Building the Kantorovich potential of three electrons on 6 sites of a honeycomb lattice

A finite lattice model has three electrons, at most one per site. Along two unit vectors at 60°, the sites are A (3,0), B (2,2), C (0,3), D (1,4), E (2,4), F (2,5). The screened pair energy 200 exp(−r/3)/r is rounded to w = 143, 65, 51, 31, 25, 18, 17, 9 at squared distances r² = 1, 3, 4, 7, 9, 12, 13, 21. The mean occupations are ρ = A 0.6, B 0.2, C 0.5, D 0.7, E 0.7, F 0.3. A plan is a mixture of configurations (lists of occupied sites) with these means, and V is the least mean repulsion of any plan. No quantum state with these occupations has less.

The pair energies are
   B  C  D   E   F
A 65 25 18  17   9
B    65 65  51  25
C       65  31  18
D          143  65
E              143

Given any potential u on the sites, call a configuration's repulsion minus its sum of u its net energy. If c is the lowest of the 20 net energies, averaging gives V ≥ c + Σ u_i ρ_i. Start from the Hartree potential Σ_{j≠i} w_ij ρ_j, rounded: u = A 53, B 160, C 101, D 176, E 179, F 165. The lowest is BDF, with c = 155 − 160 − 176 − 165 = −346, so V ≥ −346 + 412.3 = 66.3.

If every lowest configuration has at most k electrons in a set S, but ρ(S) > k, raising u on S by δ gains δ(ρ(S) − k), until a fuller configuration ties. Each step scans many sets for an S with a large gain. It lists the configurations that are lowest, then one that ties with them soonest and its present net energy.
1. S = ACDE has ρ = 2.5 but gets 1 from BDF. ACE has 3 there, at 73 − 53 − 101 − 179 = −260, so δ = 86/2 = 43. Now u = (96, 160, 144, 219, 222, 165), c = −389, V ≥ 130.8.
2. S = DE has ρ = 1.4 but gets 1 from ACE, BDF. ADE has 2 there, at 178 − 96 − 219 − 222 = −359, so δ = 30. Now u = (96, 160, 144, 249, 252, 165), c = −419, V ≥ 142.8.
3. S = CD has ρ = 1.2 but gets 1 from ACE, ADE, BDF. CDF has 2 there, at 148 − 144 − 249 − 165 = −410, so δ = 9. Now u = (96, 160, 153, 258, 252, 165), c = −428, V ≥ 144.6.
4. S = BCDE has ρ = 2.1 but gets 2 from ACE, ADE, BDF, CDF. CDE has 3 there, at 239 − 153 − 258 − 252 = −424, so δ = 4. Now u = (96, 164, 157, 262, 256, 165), c = −436, V ≥ 145.

The lowest configurations can now be mixed into ρ, and such a plan attains the bound:
probability | configuration | repulsion | sum of u
0.3 | ACE | 25 + 17 + 31 = 73 | 509
0.3 | ADE | 18 + 17 + 143 = 178 | 614
0.2 | BDF | 65 + 25 + 65 = 155 | 591
0.1 | CDE | 65 + 31 + 143 = 239 | 675
0.1 | CDF | 65 + 18 + 65 = 148 | 584
Hence V = 0.3·73 + 0.3·178 + 0.2·155 + 0.1·239 + 0.1·148 = 145, which is 60.91 below the mean field, Σ_{i<j} w_ij ρ_i ρ_j = 205.91. Relative to that 60.91, the gap was 129% initially, 23% after step 1, 3.6% after step 2 and 0.66% after step 3.

An error in the potential leaves the bound valid, at this price:
change | a lowest configuration | change in c | change in Σ u_i ρ_i | loss
u_D + 5 | ADE | −5 | 3.5 | 1.5
u_D − 5 | ACE | 0 | −3.5 | 3.5
u_E + 5 | ACE | −5 | 3.5 | 1.5
u_E − 5 | BDF | 0 | −3.5 | 3.5
u_A + 5 | ACE | −5 | 3 | 2
u_A − 5 | BDF | 0 | −3 | 3
u_C + 5 | ACE | −5 | 2.5 | 2.5
u_C − 5 | ADE | 0 | −2.5 | 2.5